Finite-size gap criteria for a 4-state chain with a matrix-product ground state

On an infinite chain with the states |0⟩, |1⟩, |2⟩, |3⟩, Ω has amplitudes ⋯A(s₁)A(s₂)⋯, where
A(0) = [[1,1], [2,0]]
A(1) = [[1,2], [0,2]]
A(2) = [[1,0], [0,0]]
A(3) = [[0,1], [2,1]]
In H = Σhᵢ, each h projects 2 adjacent sites on the kernel of their density matrix in Ω. Bound the bulk gap Δ.

All bounds are rounded outwards (lower ones down, upper ones up). The percentage width comes from the printed bounds, as does the percentage after “at least”, which is rounded down.

The entries of A(s₁)A(s₂) give the 2-site states that occur in Ω:
(1,1): 3|00⟩ + |01⟩ + |02⟩ + 2|03⟩ + 5|10⟩ + |11⟩ + |12⟩ + 4|13⟩ + |20⟩ + |21⟩ + |22⟩ + 2|30⟩ + 2|33⟩
(1,2): |00⟩ + 4|01⟩ + 2|03⟩ + |10⟩ + 6|11⟩ + 3|13⟩ + |20⟩ + 2|21⟩ + |23⟩ + 2|31⟩ + |33⟩
(2,1): 2|00⟩ + 2|01⟩ + 2|02⟩ + 4|10⟩ + 4|13⟩ + 4|30⟩ + 2|31⟩ + 2|32⟩ + 2|33⟩
(2,2): 2|00⟩ + 4|01⟩ + 2|03⟩ + 4|11⟩ + 2|13⟩ + 2|30⟩ + 6|31⟩ + 3|33⟩
They span 4 of 16 dimensions. Products of length 1 span all 2×2 matrices and 2 sites have exactly 4 zero-energy states. So on any longer stretch those differ only by their end indices, and Ω is the infinite chain's only one. The range of h is the orthogonal complement, spanned by these vectors:
|12⟩ − |22⟩
|02⟩ − |12⟩ − |32⟩
|12⟩ − |20⟩ + |23⟩
|20⟩ − |21⟩ + |23⟩
|00⟩ − |02⟩ − |03⟩ + |23⟩
|00⟩ − |13⟩ + |21⟩ + |32⟩
|00⟩ − |20⟩ − |30⟩ + |32⟩
|01⟩ − |02⟩ − |11⟩ + |21⟩
|01⟩ − |03⟩ + |10⟩ − |13⟩ − |32⟩
|01⟩ + |03⟩ − |12⟩ − |20⟩ − |21⟩ − |23⟩ − |31⟩
|02⟩ − |03⟩ − |10⟩ + |12⟩ + |13⟩ + |22⟩ − |32⟩
|10⟩ − |20⟩ + |31⟩ − |32⟩ − 2|33⟩

H² is H plus anticommutators, and only those of overlapping terms can be negative. Projectors obey {h₁,h₂} ≥ −c(h₁ + h₂), where c² is the largest eigenvalue x < 1 of h₁h₂. Its distinct blocks with such an x above 0:
On the 64 states connected to |000⟩ h₁ and h₂ have ranks 48 and 48; x = 0.573
So c ≤ 0.757: H² ≥ (1 − 2c)H has coefficient −0.514 and fails.

Finite-size criteria. Let εₘ be the least nonzero level of m consecutive terms. Here ε₄ ≥ 0.2485, so for weights wⱼ the translates of (Σwⱼhⱼ)² sum to at least ε₄(Σwⱼ)²H/4, by Cauchy–Schwarz. That sum counts the products of terms n apart with weight qₙ = Σwⱼwⱼ₊ₙ. Compared with q₁H², it lacks only products of commuting terms, which are ≥ 0, and h² = h bounds its excess.
Knabe's flat weights: w = (1, 1, 1, 1), q = (4, 3, 2, 1), so 3H² + H ≥ (4²/4)·0.2485H, which is empty unless ε₄ > 1/4.
Gosset and Mozgunov's j(m + 1 − j): w = (2, 3, 3, 2), q = (26, 21, 12, 4), so 21H² + 5H ≥ (10²/4)·0.2485H, and Δ ≥ 0.0577.

The transfer map E(X) = ΣA(s)XA(s)ᵀ is [[3,3,3,6], [2,2,4,5], [2,4,2,5], [8,2,2,5]] on X₁₁,X₁₂,X₂₁,X₂₂. From (x + 2)²(x − 1)(x − 15) = 0 its top eigenvalue is λ = 15, with left eigenvector L = [[5,3], [3,6]] and right R = [[7,6], [6,8]]. The next in modulus is −2, so the correlation length is 0.496.

One site has density matrix [[459,547,107,466], [547,771,131,578], [107,131,35,90], [466,578,90,520]]/1785. A single mode Σₓe^(ikx)(Oₓ − ⟨O⟩)Ω is orthogonal to Ω, so Δ is at most its energy f/S, where f and S are the Fourier sums over all x of ⟨O₀†HOₓ⟩ and of the connected Cₓ = ⟨O₀†Oₓ⟩. Cₓ and S come from unrounded values. The 9 best distinct bounds from the |s⟩⟨t|, with k the best multiple of π/2 or π/3 for each O:
O | ⟨O⟩ | C₀, C₁, C₂ | f | k | S | Δ ≤
|0⟩⟨3| | 0.261 | 0.223, −0.0199, 0.00484 | 0.304 − 0.00990 cos k | π | 0.274 | 1.15
|1⟩⟨0| | 0.306 | 0.163, 0.0163, −0.00247 | 0.1258 + 0.03427 cos k | 2π/3 | 0.1500 | 0.725
|1⟩⟨1| | 257/595 | 0.245, −0.0409, 0.00751 | 0.1906 − 0.01125 cos k | π | 0.3443 | 0.587
|1⟩⟨2| | 0.0734 | 0.0142, −0.00184, −0.000802 | 0.0144 − 0.00289 cos k | π/2 | 0.0158 | 0.912
|1⟩⟨3| | 34/105 | 0.186, 0.0363, −0.00353 | 0.1401 + 0.07659 cos k | π | 0.1055 | 0.602
|3⟩⟨0| | 0.261 | 0.189, −0.0199, 0.00484 | 0.213 − 0.000310 cos k | π | 0.240 | 0.889
|3⟩⟨1| | 34/105 | 0.327, 0.0363, −0.00353 | 0.396 + 0.0928 cos k | 2π/3 | 0.295 | 1.19
|3⟩⟨2| | 6/119 | 0.0171, −0.00120, 0.000456 | 0.01674 + 0.0003967 cos k | π | 95/4641 | 0.799
|3⟩⟨3| | 104/357 | 0.206, −0.0127, 0.00313 | 0.2481 + 0.01811 cos k | π | 0.2389 | 0.963
Optimizing a plane wave of one tensor B that replaces the A's on 1, 2, 3, 4 sites (12, 48, 192, 768 parameters, 3 s) gives Δ ≤ 0.410, 0.3371, 0.3369, 0.3369 at k = π.

The lower bounds from each length follow, except Knabe's, which is never positive. A semidefinite program also finds a γ for which H² − γH splits into positive m-term pieces and positive distant products, so Δ ≥ γ.
m | largest matrix | εₘ ≥ | Gosset–Mozgunov | unknowns in the program | γ | seconds
2 | 64 | 0.2430 | none | 78 | 0.0420 | 0.04
3 | 256 | 0.2475 | none | 1830 | 0.3354 | 5
4 | 1024 | 0.2485 | 0.0577 | – | not run | 1

So 0.3354 ≤ Δ ≤ 0.3369, a width of 0.45% of the upper bound. The level ε₄ ≤ 0.2486, with 48, 50, 2, <1% of its energy on successive terms, lies at least 25% below Δ: the ends put it inside the bulk gap.

Multiplying A(3) by t and rebuilding h gives these brackets, from γ on 3 terms and B on 3 sites:
t | correlation length | Δ
1/3 | 0.451 | 0.235 to 0.239
1/2 | 0.421 | 0.301 to 0.304
1 | 0.496 | 0.335 to 0.337
2 | 0.893 | 0.146 to 0.166
3 | 1.11 | 0.0505 to 0.0927
So t = 1 has a larger gap than t = 1/2, despite its longer correlation length.